Weighted clusters for the spin-1/2 Heisenberg model on a partly triangle-decorated prismatic pentagonal lattice, J = (1, 1, 0.5, 1)

Spins 1/2 sit on the infinite prismatic pentagonal lattice with an extra site joined to both ends of each bond of one kind. Its 2D cell has five sites (A1, A2, B, C1, C2), and A2(−1,0) is A2 shifted by (−1,0) cells. Each cell's nine bonds form four symmetry classes:
class 1, J₁ = 1: A1–A2, A1–A2(−1,0) (original bonds, making chains)
class 2, J₂ = 1: A1–C1, A1–C2, A2–C1, A2–C2(1,0) (making chains)
class 3, J₃ = 0.5: A1–B(0,−1), A2–B (original bonds, making three-site paths)
class 4, J₄ = 1: B–B(1,0) (original bonds, making chains)
H = Σ J Sᵢ·Sⱼ counts each bond once, with ħ = 1. Bound the ground-state energy per site, e.

Bounds are rounded outwards (lower ones down, upper ones up), and a tiny safety margin can shift even round values. Unless stated otherwise, gaps and percentages come from the printed numbers.

Let c₁, c₂, c₃, c₄ be the means of ⟨S·S⟩ over each class. Then e = 0.4 c₁ + 0.8 c₂ + 0.2 c₃ + 0.2 c₄. Adding angular momenta shows 2c₃ + 2c₄ ≥ −3/2 on a four-arm star (B, A2, A1(0,1), B(1,0), B(−1,0)) and c₁ + 2c₂ ≥ −3/4 on a triangle (A1, A2, C1). Multiplying by 0.1 and 0.4 and summing gives e ≥ −0.4500.

Any state bounds e from above. These repeat a unit along the given cell vectors, perhaps with commuting or disjoint gates on top, so that interval arithmetic can evaluate them on the infinite lattice.
optimized unit | repeated by | e ≤
20 unentangled spins | (2,0) (0,2) | −0.2422
20 spins with 36 commuting gates exp(−iθSᶻSᶻ), one a bond, in local axes | (2,0) (0,2) | −0.3876
one 16-site and one 4-site cluster | (3,−1) (1,1) | −0.3833
two 10-site clusters joined by two 4-site, one 3-site and one 2-site gate | (2,0) (1,−2) | −0.3938

For Anderson's cluster bound, spread one cell's total couplings, 2 for c₁, 4 for c₂, 1 for c₃ and 1 for c₄, over the matching terms in a cluster, to make an operator W. Averaged over its symmetry copies, ⟨W⟩ = 5e in the ground state, so e ≥ λ/5 for its lowest eigenvalue λ. The weights can be tuned, and other terms added with weights that cancel over equivalent places, since neither changes that average. These are five of 36 clusters tried with tuned weights, each the best trade-off of bound and simplicity in its size range, except IV, picked as a weaker contrast:
I, A1 with its five neighbours and three further sites: A1, B(0,−1), A2(0,−1), C1, C2, A2, A2(−1,0), B(1,−1), B(−1,−1)
II, a class-3 bond with its seven neighbours and two further sites: A1, B(0,−1), A2(0,−1), C1, C2, A2, A2(−1,0), B(1,−1), B(−1,−1), B(2,−1), B(−2,−1)
III, a class-3 bond with its seven neighbours and four further sites: A1, B(0,−1), A2(0,−1), C1, C2, A2, A2(−1,0), B(1,−1), B(−1,−1), A1(1,0), A1(−1,0), B(2,−1), B(−2,−1)
IV, B with its four neighbours and eight further sites: B, A2, A1(0,1), B(1,0), B(−1,0), C1, C1(0,1), C2(1,0), C2(0,1), A1, A1(1,0), A2(0,1), A2(−1,1)
V, a class-4 bond with its six neighbours and eight further sites: B, B(1,0), B(−1,0), B(2,0), A2, A1(0,1), A2(1,0), A1(1,1), A1(1,0), A2(0,1), B(−2,0), B(3,0), C1(1,0), C1(0,1), C2(1,0), C2(1,1)

The table has certified lower bounds on e, with the number of free weights in brackets. The gap is from a row's best bound to the best trial state's energy, relative to that energy's magnitude, 0.3938.
cluster | sites | bonds by class | equal weights | tuned weights | added pair terms | added four-site terms | gap | seconds
I | 9 | 2+4+2+2 | −0.4501 | −0.4335 (2) | −0.4300 (4) | −0.4295 (7) | 9.1% | 0.1
II | 11 | 2+4+2+4 | −0.4820 | −0.4319 (3) | −0.4255 (8) | −0.4248 (34) | 7.9% | 1
III | 13 | 4+4+4+4 | −0.5655 | −0.4297 (5) | −0.4222 (15) | not run | 7.2% | 2
IV | 13 | 4+8+2+2 | −0.4501 | −0.4313 (1) | −0.4290 (2) | not run | 8.9% | 0.7
V | 16 | 4+8+4+5 | −0.4562 | −0.4311 (3) | −0.4293 (7) | not run | 9.0% | 21
On III, tuned weights close 79% of the gap from −0.5655 and added pair terms 4.4%. The 13 sites of III beat the 16 of V by 0.0071.

Number the sites of III from 1 to 13. Each row's terms share its weight evenly.
for | terms | equal weight | mean in a ground state of that W | tuned weight
c₁ | 1–6, 1–7 | 1 | 0.166 | 2
c₁ | 6–10, 7–11 | 1 | −0.474 | 0
c₂ | 1–4, 1–5 | 2 | −0.426 | 2.33
c₂ | 4–6, 5–7 | 2 | −0.461 | 1.67
c₃ | 1–2 | 0.25 | −0.169 | 0.73
c₃ | 2–3 | 0.25 | −0.576 | 0.16
c₃ | 8–10, 9–11 | 0.5 | −0.299 | 0.11
c₄ | 2–8, 2–9 | 0.5 | −0.251 | 0.82
c₄ | 8–12, 9–13 | 0.5 | −0.567 | 0.18
Equal weights let c₁ be −0.474 on 6–10 but 0.166 on the equivalent 1–6. Tuning gives these two terms the weights 0 and 1.0, and both means become 0.013 in a mixture of the tuned W's lowest states. For total Sᶻ = 1/2, 3/2, 5/2, 7/2, 9/2, W's lowest levels are −2.1490, −2.1490, −2.1126, −1.9950, −1.6223, and no other sector goes below the least of them. With these rounded weights, interval Cholesky factorization proves W ≥ −2.1490, so e ≥ −0.4298. The table's −0.4297 comes from a separate certificate, with the weights tuned to seven decimals.

That optimum still tells apart operators that the lattice makes equivalent. Added terms equalize the sets (a), (b) and (c) in turn, each the best of up to four tried, using six of the ten further free weights.
set | added terms | mean just before its turn | weight
(a) | S·S on 1–8, 1–9 | 0.141 | −0.144
(a) | S·S on 2–10, 2–11 | 0.152 | −0.082
(a) | S·S on 3–8, 3–9 | 0.232 | 0.153
(a) | S·S on 10–12, 11–13 | 0.235 | 0.073
(b) | S·S on 4–7, 5–6 | −0.198 | −0.05
(b) | S·S on 4–10, 5–11 | 0.063 | 0.05
(c) | S·S on 1–12, 1–13 | −0.111 | 0.059
(c) | S·S on 3–12, 3–13 | −0.175 | −0.01
(c) | S·S on 8–11, 9–10 | −0.163 | −0.049
The nine earlier weights are now 1.981, 0.019, 2.362, 1.638, 0.637, 0.194, 0.169, 0.779, 0.221. With this rounding, W ≥ −2.1174, so e ≥ −0.4235, a gain of 0.0063. With unrounded weights, the three steps bring 59%, 36% and 5% of the gain. The table's −0.4222 comes from a separate certificate, with all 15 free weights tuned to seven decimals.

The best lower bound is the table's entry for III with added pair terms, whose certificate isn't printed. So −0.4222 ≤ e ≤ −0.3938, which is 0.1516 to 0.1800 below the unentangled state's −0.2422. Diagonalizing 20 sites with periods (3,−1) (1,1) gives an uncertified −0.4106.
uncertified mean | optimum of cluster III | best trial state | difference × coefficient in e
c₁ | −0.0577 | −0.0109 | 0.0187
c₂ | −0.3379 | −0.3603 | −0.0179
c₃ | −0.2367 | −0.1010 | 0.0271
c₄ | −0.4072 | −0.4050 | 0.0004
The last column adds up to 0.0283, which differs from cluster III's gap of 0.0284 owing to rounding.

Retuning cluster III, without added terms, at other values of J₃ gives these bounds, beside its uncertified means:
J₃ | e ≥ | c₁ | c₂ | c₃ | c₄
−0.1 | −0.3967 | −0.07 | −0.34 | 0.10 | −0.46
0.1 | −0.3970 | 0.02 | −0.39 | −0.12 | −0.46
0.3 | −0.4105 | 0.02 | −0.38 | −0.21 | −0.44
0.7 | −0.4532 | 0.0001 | −0.36 | −0.32 | −0.38
0.9 | −0.4803 | −0.01 | −0.35 | −0.36 | −0.35
1.3 | −0.5430 | −0.03 | −0.32 | −0.42 | −0.28
Used as a trial state at another J₃, the original ground state has energy e + (0.4 c₃)(J₃ − 0.5), which can't be below that row's bound. Since e ≤ −0.3938, J₃ = 1.3 gives c₃ ≥ (−0.5430 + 0.3938)/0.32 ≥ −0.467 and J₃ = −0.1 gives c₃ ≤ (−0.3967 + 0.3938)/(−0.24) ≤ 0.013.